33 particles with the Coulomb repulsion 1/r in a periodic 2D cell

33 identical classical particles lie in a periodic cell of area 33, which is a 1 : 3 rectangle. They and their images interact by v(r) = 1/r, in a uniform neutralizing background. Enclose e₀, the least value of the energy per particle e.

Bounds, including those on the frustration, are rounded outwards (lower ones down, upper ones up) after allowing for numerical error, which can move even a round value. Gaps come from the printed bounds.

The edges are 3.317, 9.95, and the wave exp(2πik·x) with indices (n₁ n₂) has k² = q/99, where q = 9n₁² + n₂². Take Ewald's split v = s + w with s = erfc(√π r)/r, and let a hat denote the Fourier transform. Then e = b + ½ Σ s(r) + ½ Σ m ŵ(k). The first sum is over a particle's partners and images, averaged over particles, and the second over k ≠ 0, with m = |Σ exp(2πik·x)|²/1089. The constant is b = [−ŝ(0) − w(0)]/2 = −2. Both sums are nonnegative, so e₀ ≥ −2.0001.

A Bravais lattice fits if its reciprocal basis has integer indices with determinant ±33. The best found are:
basis | q | first three r (partners) | ½ Σ s | ½ Σ m ŵ | e, at most
(3 5) (3 −6) | 106, 117 | 1.035 (2), 1.087 (2), 1.106 (2) | 0.02015 | 0.02015 | −1.95970
(3 4) (0 11) | 97, 121 | 0.99 (2), 1.106 (2), 1.146 (2) | 0.02185 | 0.02185 | −1.95630
(3 3) (0 11) | 90, 121 | 0.953 (2), 1.106 (2), 1.21 (2) | 0.02474 | 0.02474 | −1.95052
(1 9) (3 −6) | 90, 117 | 0.953 (2), 1.087 (2), 1.243 (2) | 0.0251 | 0.0251 | −1.9498
None of 304 numerical descents beats the first.

Following Delsarte and Yudin, move a function g(x) = Σ g_k cos(2πk·x)/33 from the first sum to the second. Both stay nonnegative if g lies below s summed over images and g_k ≥ −ŵ(k), and the bound rises by [g₀ − g(0)]/2. Linear programs find g, and Taylor bounds on boxes prove the inequality. Gaps are relative to the 0.0403 between b and the upper bound. Unused waves have g_k = 0, so their ½ Σ m ŵ is dropped, which is listed for the best trial on the same scale. The relaxed (dual) optimum can give an unused wave an impossible m ≤ −0.002, and the first with k² < 5.5 is named.
q up to | waves | lower bound | gap | dropped | violated | seconds
25 | 28 | −1.9965 | 91% | 50% | m(1 5) = −0.48 | 0.2
64 | 68 | −1.9837 | 60% | 50% | m(2 6) = −0.42 | 0.3
109 | 118 | −1.9749 | 38% | 27% | m(2 10) = −0.063 | 0.6
208 | 220 | −1.96006 | 0.89% | under 0.1% | m(0 15) = −0.056 | 2.1 (second of two passes)
328 | 344 | −1.95987 | 0.42% | under 0.1% | m(1 18) = −0.012 | 3.2
493 | 526 | −1.95987 | 0.42% | under 0.1% | m(4 19) = −0.013 | 6.9
So −1.95987 ≤ e₀ ≤ −1.95970.

Some waves of the best certificate, with m averaged over those related by symmetry (uncertified; 0 means zero within the solvers' tolerance):
indices | number | q | k | ŵ | ŵ + g_k | m, relaxed | m, trial
(0 1) | 2 | 1 | 0.101 | 7.97 | 8.02 | 0 | 0
(0 2) | 2 | 4 | 0.201 | 3.06 | 3.09 | 0 | 0
(0 3) | 2 | 9 | 0.302 | 1.49 | 1.52 | 0 | 0
(0 9) | 2 | 81 | 0.905 | 0.0258 | 0.00739 | 0 | 0
(3 1) | 4 | 82 | 0.910 | 0.0248 | 0.00482 | 0 | 0
(2 7) | 4 | 85 | 0.927 | 0.0218 | 0.00489 | 0 | 0
(3 2) | 4 | 85 | 0.927 | 0.0218 | 0.0036 | 0 | 0
(1 9) | 4 | 90 | 0.953 | 0.0177 | 0.0026 | 0 | 0
(3 3) | 4 | 90 | 0.953 | 0.0177 | 0.0020 | 0 | 0
(3 4) | 4 | 97 | 0.990 | 0.0132 | 0.00057 | 0 | 0
(0 10) | 2 | 100 | 1.005 | 0.0117 | 0 | 0.00065 | 0
(2 8) | 4 | 100 | 1.005 | 0.0117 | 0 | 0.00096 | 0
(3 5) | 4 | 106 | 1.035 | 0.00918 | 0 | 0.48 | 0.50
(1 10) | 4 | 109 | 1.049 | 0.00813 | 0 | 0.014 | 0
(2 9) | 4 | 117 | 1.087 | 0.00592 | 0 | 0.0061 | 0
(3 6) | 4 | 117 | 1.087 | 0.00592 | 0 | 0.51 | 0.50
(0 11) | 2 | 121 | 1.106 | 0.00505 | 0 | 0.97 | 1
(1 11) | 4 | 130 | 1.146 | 0.00356 | 0.00069 | 0 | 0
(3 7) | 4 | 130 | 1.146 | 0.00356 | 0.0011 | 0 | 0
(2 10) | 4 | 136 | 1.172 | 0.00282 | 0.0016 | 0 | 0
Over all waves, and from unrounded values, the trial's ½ Σ (ŵ + g_k) m is under 1% of the gap, and its pairs' s − g is the rest.

The infinite triangular crystal has e = −1.960516. This cell provably frustrates it, by between 0.00064 and 0.00082 per particle.